BC₃²²⁺ as a puckered square: a lower bound from the local energy, built term by term

An electron moves around these fixed nuclei, with positions (x, y, z) in bohr:
  1: charge 5 at (0.145, 0, 0.047)
  2: charge 6 at (0.015, 0.13, −0.037)
  3: charge 6 at (0.015, −0.13, −0.037)
  4: charge 6 at (−0.115, 0, 0.047)
E is the ground-state energy. In atomic units, without the constant repulsion between the nuclei, H = −∇²/2 + V, where V is the sum over the nuclei of −(charge)/(distance from the nucleus). Write Δ for ∇².
A variational calculation with many Gaussians gives E ≈ −105.1 (computed). The task is to prove a lower bound without a basis set.

Terms that are alike share a coefficient, and are written as sums:
  Σ is over all the nuclei
  Σ_A is over nucleus 1
  Σ_B is over nuclei 2 and 3
  Σ_C is over nucleus 4
  Σ_K is over the pairs (1, 2) and (1, 3), 0.20 apart
  Σ_L is over the pairs (2, 4) and (3, 4), 0.20 apart
  Σ_M is over the pair (1, 4), 0.26 apart
Inside a sum, a is the electron's distance from the first nucleus and b from the second. So |∇a| = 1 and Δa = 2/a, and c = ∇a·∇b is the cosine of the angle between the directions to the two nuclei. Also r² = x² + y² + z².

The local energy of φ = exp(−S) is
  W = Hφ/φ = V + ΔS/2 − |∇S|²/2.
For any state ψ, integration by parts gives ⟨ψ|H − W|ψ⟩ = ∫|∇ψ − ψ∇φ/φ|²/2 ≥ 0, so E ≥ inf W (Barta's inequality). Here S must be finite inside the region. It may have cusps, but no kink across a surface, which would add a delta function to W. W is concave in the coefficients of S, so optimizing them is a convex problem with one constraint for each configuration, and only a few constraints are active. Adding a multiple of f to S changes W at the rate Δf/2 − ∇S·∇f. It can raise the best bound by at most its coefficient times the sum of these rates, weighted by the active constraints' Lagrange multipliers. Limits are for ε → 0⁺. Where W diverges, the constraint is that its leading coefficient is not negative, and the rates are those of that coefficient. The rates use the printed coefficients. Multipliers and optimized values are only computed. The multipliers add up to 1, apart from those where W diverges, and negligible ones are left out. “Proved” means that W ≥ the bound was verified for all configurations by interval arithmetic on boxes, with 1/r as a coordinate far away, and with each pole bounded through its coefficient. Proved bounds are rounded down, and the gaps and their percentages come from the bounds and E as printed.

Start with S = α Σ_A(a) + β Σ_B(a) + γ Σ_C(a), a product of orbitals on all the nuclei. W's poles at the nuclei must not be negative, so α ≥ 5, β ≥ 6 and γ ≥ 6. But far away all the ∇a are parallel, so |∇S|² tends to at least 529, and the best bound is only −529/2. S needs each cusp only near its own nucleus.

Each new term comes from a scan of simple ones, with additive constants sized from the variational calculation. Every candidate in turn is added, with all the coefficients roughly optimized, and one is picked by how close its bound comes to the computed E, with a penalty for a long formula. The other candidates shown are sampled afterwards, favouring those that gain, but leaving out any that beat it or nearly tie. Pairs of the candidates shown are tried too, though some may be skipped. A pair is kept only if it looks clearly better than those tried that include the term picked and have no tiny coefficient. The search also tries dropping a term that it added earlier, or changing any additive constant in it. These tries are reported only when they are adopted.

Round 1. About 340 candidates are tried for a term δf, including these:
  f = 1/Σ(1/(1 + a)), for which, with m for the sum, ∇m = Σ((−1/(1 + a)²)∇a), Δm = Σ(2/(1 + a)³ − 2/(a(1 + a)²)) and Δf = 2|∇m|²/m³ − Δm/m².
  f = ln(Σ(exp(−6a))), for which, with m for the sum, ∇m = Σ((−6 exp(−6a))∇a), Δm = Σ((36 − 12/a) exp(−6a)) and Δf = Δm/m − |∇m|²/m².
  f = Σ_M(a/(0.2 + b)), Δf = Σ_M(2/(a(0.2 + b)) − 2a/(b(0.2 + b)²) − 2c/(0.2 + b)² + 2a/(0.2 + b)³).
  f = Σ_L(1/(a² + b²)), Δf = Σ_L(−12/(a² + b²)² + 8a²/(a² + b²)³ + 8b²/(a² + b²)³ + 16abc/(a² + b²)³).
With all the coefficients optimized again:
  f | best δ | bound
  1/Σ(1/(1 + a)) | 160 | −111.2
  ln(Σ(exp(−6a))) | −1.7 | −108.5
  Σ_M(a/(0.2 + b)) | −2.2 | −177.7
  Σ_L(1/(a² + b²)) | no gain (meaning under about 1% of what is left to gain)
Keep ln(Σ(exp(−6a))), so that S = α Σ_A(a) + β Σ_B(a) + γ Σ_C(a) + δ ln(Σ(exp(−6a))).
With δ = −1.7, γ = 0.7, β = 0.7 and α = 0.2, E ≥ −108.7 is proved, which leaves a gap of 3.6 to the computed E.
At the optimum, the active constraints are:
  (1) (−0.01, 0.06, 0.1), 0.13 from nucleus 4: multiplier 0.55
  (2) (0.038, 0.182, −0.042), 0.057 from nucleus 2: multiplier 0.34
  (3) (−0.04, 0, −0.09), 0.15 from nuclei 2 and 3: multiplier 0.11

Round 2. About 280 candidates are tried for a term ηf, including these:
  f = √(0.05 + r²), Δf = 3/√(0.05 + r²) − r²/((0.05 + r²)√(0.05 + r²)).
  f = Σ_L(ln(0.02 + (a − b)²)), Δf = Σ_L(4(a − b)/(a(0.02 + (a − b)²)) − 4(a − b)/(b(0.02 + (a − b)²)) + 4(1 − c)/(0.02 + (a − b)²) + 8(a − b)²(c − 1)/(0.02 + (a − b)²)²).
  f = z/(0.02 + r²), Δf = 8r²z/(0.02 + r²)³ − 10z/(0.02 + r²)².
  f = ln(0.2 Σ_A(exp(−8a)) + Σ_B(exp(−8a)) + Σ_C(exp(−8a))).
  f = y²/(1/200 + r²)², Δf = 2/(1/200 + r²)² − 28y²/(1/200 + r²)³ + 24r²y²/(1/200 + r²)⁴.
  f = z/(0.05 + r²), Δf = 8r²z/(0.05 + r²)³ − 10z/(0.05 + r²)².
  f = Σ_B(ln(0.2 + a)), Δf = Σ_B(2/(a(0.2 + a)) − 1/(0.2 + a)²).
With all the coefficients optimized again:
  f | rates at (1), (2), (3) | weighted sum | best η | bound
  √(0.05 + r²) | 2.1, −3.0, 2.9 | 0.45 | 4.6 | −107.3
  Σ_L(ln(0.02 + (a − b)²)) | 57, −79, 170 | 23 | no gain
  z/(0.02 + r²) | −350, 14, 460 | −140 | −0.0018 | −108.4
  ln(0.2 Σ_A(exp(−8a)) + Σ_B(exp(−8a)) + Σ_C(exp(−8a))) | 3.8, −19, 1.3 | −4.2 | −0.20 | −107.8
  y²/(1/200 + r²)² | 850, 750, 4600 | 1200 | no gain
  z/(0.05 + r²) | −170, 20, 190 | −66 | −0.0051 | −108.3
  Σ_B(ln(0.2 + a)) | −6.8, −0.60, 11 | −2.7 | −0.21 | −108.2
Keep √(0.05 + r²), so that S = α Σ_A(a) + β Σ_B(a) + γ Σ_C(a) + δ ln(Σ(exp(−6a))) + η√(0.05 + r²).
With η = 4.6, δ = −2.06, γ = −0.75, β = −0.8 and α = −0.7, E ≥ −107.4 is proved, which leaves a gap of 2.3.
At the optimum, the active constraints are:
  (1) (0.053, 0.177, 0.006), 0.074 from nucleus 2: multiplier 0.51
  (2) (−0.03, 0, 0.02), 0.089 from nucleus 4: multiplier 0.31
  (3) (0.05, 0.24, 0.03), 0.13 from nucleus 2: multiplier 0.18

Round 3. About 280 candidates are tried for a term ζf, including these:
  f = Σ_A(√(0.05 + a²)), Δf = Σ_A(3/√(0.05 + a²) − a²/((0.05 + a²)√(0.05 + a²))).
  f = Σ_K(ab/(a + b)), Δf = Σ_K(2a/(b(a + b)) + 2b/(a(a + b)) + 2c/(a + b) − 2a(2 + c)/(a + b)² − 2b(2 + c)/(a + b)² + 4ab(1 + c)/(a + b)³).
  f = Σ_A(√(0.02 + a²)), Δf = Σ_A(3/√(0.02 + a²) − a²/((0.02 + a²)√(0.02 + a²))).
  f = ln(0.5 Σ_A(exp(−8a)) + Σ_B(exp(−8a)) + Σ_C(exp(−8a))).
  f = ln(Σ_A(exp(−5a)) + 2 Σ_B(exp(−5a)) + Σ_C(exp(−5a))).
With all the coefficients optimized again:
  f | rates at (1), (2), (3) | weighted sum | best ζ | bound
  Σ_A(√(0.05 + a²)) | 0.074, 4.4, −3.6 | 0.75 | 0.90 | −106.79
  Σ_K(ab/(a + b)) | −1.6, 3.6, −6.6 | −0.89 | −0.30 | −107.06
  Σ_A(√(0.02 + a²)) | −0.36, 5.1, −4.5 | 0.59 | 1.1 | −106.76
  ln(0.5 Σ_A(exp(−8a)) + Σ_B(exp(−8a)) + Σ_C(exp(−8a))) | −0.87, −36, 44 | −3.7 | −0.42 | −106.14
  ln(Σ_A(exp(−5a)) + 2 Σ_B(exp(−5a)) + Σ_C(exp(−5a))) | 1.4, −25, 28 | −2.0 | −0.51 | −106.73
Keep ln(0.5 Σ_A(exp(−8a)) + Σ_B(exp(−8a)) + Σ_C(exp(−8a))), so that S = α Σ_A(a) + β Σ_B(a) + γ Σ_C(a) + δ ln(Σ(exp(−6a))) + η√(0.05 + r²) + ζ ln(0.5 Σ_A(exp(−8a)) + Σ_B(exp(−8a)) + Σ_C(exp(−8a))).
With ζ = −0.42, η = 4, δ = −1.17, γ = −0.187, β = −0.21 and α = −0.2, E ≥ −106.2 is proved, which leaves a gap of 1.1.
At the optimum, the active constraints are:
  (1) (−0.039, 0.087, 0.04), 0.10 from nucleus 2: multiplier 0.445
  (2) (0.19, 0, −0.09), 0.14 from nucleus 1: multiplier 0.24
  (3) (0.14, 0.14, 0.01), 0.13 from nucleus 2: multiplier 0.21
  (4) (0.028, 0.174, −0.03), 0.046 from nucleus 2: multiplier 0.1
  (5) (−0.124, 0, 0.049), 0.0092 from nucleus 4: multiplier 0.005

Round 4. About 250 candidates are tried for a term κf, including these:
  f = Σ_K(a/(0.5 + b)), Δf = Σ_K(2/(a(0.5 + b)) − 2a/(b(0.5 + b)²) − 2c/(0.5 + b)² + 2a/(0.5 + b)³).
  f = z²/(0.05 + r²), Δf = 2/(0.05 + r²) − 14z²/(0.05 + r²)² + 8r²z²/(0.05 + r²)³.
  f = Σ_A(ln(0.005 + a²)), Δf = Σ_A(6/(0.005 + a²) − 4a²/(0.005 + a²)²).
  f = Σ_A(a²/(0.5 + a)), Δf = Σ_A(6/(0.5 + a) − 6a/(0.5 + a)² + 2a²/(0.5 + a)³).
With all the coefficients optimized again:
  f | rates at (1), (2), (3), (4), (5) | weighted sum | best κ | bound
  Σ_K(a/(0.5 + b)) | 0.17, −3.2, 3.4, −16, −16 | −1.7 | −0.068 | −106.05
  z²/(0.05 + r²) | 9.7, −1.8, 11, 12, 8.5 | 7.4 | 0.011 | −106.11
  Σ_A(ln(0.005 + a²)) | −3.9, −41, −15, −40, −58 | −19 | −0.010 | −105.97
  Σ_A(a²/(0.5 + a)) | 1.5, 0.33, 1.3, −0.95, −3.3 | 0.91 | 0.27 | −105.95
Keep Σ_A(a²/(0.5 + a)), so that S = α Σ_A(a) + β Σ_B(a) + γ Σ_C(a) + δ ln(Σ(exp(−6a))) + η√(0.05 + r²) + ζ ln(0.5 Σ_A(exp(−8a)) + Σ_B(exp(−8a)) + Σ_C(exp(−8a))) + κ Σ_A(a²/(0.5 + a)).
With κ = 0.3, ζ = −0.43, η = 4.3, δ = −1.18, γ = −0.27, β = −0.324 and α = −0.356, E ≥ −105.98 is proved, which leaves a gap of 0.88.

So far, S = −0.356 Σ_A(a) − 0.324 Σ_B(a) − 0.27 Σ_C(a) − 1.18 ln(Σ(exp(−6a))) + 4.3√(0.05 + r²) − 0.43 ln(0.5 Σ_A(exp(−8a)) + Σ_B(exp(−8a)) + Σ_C(exp(−8a))) + 0.3 Σ_A(a²/(0.5 + a))
gives E ≥ −105.98. The gap is 0.84% of the binding energy, −E.

The search went further. Those steps are left out, as each gained little or was not proved, but they did lead to a better bound. The best one proved is E ≥ −105.75, which leaves a gap of 0.65, and comes from
  S = −0.255 Σ_A(a) − 0.272 Σ_B(a) − 0.16 Σ_C(a) − 1.03 ln(Σ(exp(−6a))) + 4.2√(0.05 + r²) − 0.5 ln(0.5 Σ_A(exp(−8a)) + Σ_B(exp(−8a)) + Σ_C(exp(−8a))) + 0.4 Σ_A(a²/(0.5 + a)) + 0.012z²/(0.02 + r²) − 0.5 Σ_K((a − b)³).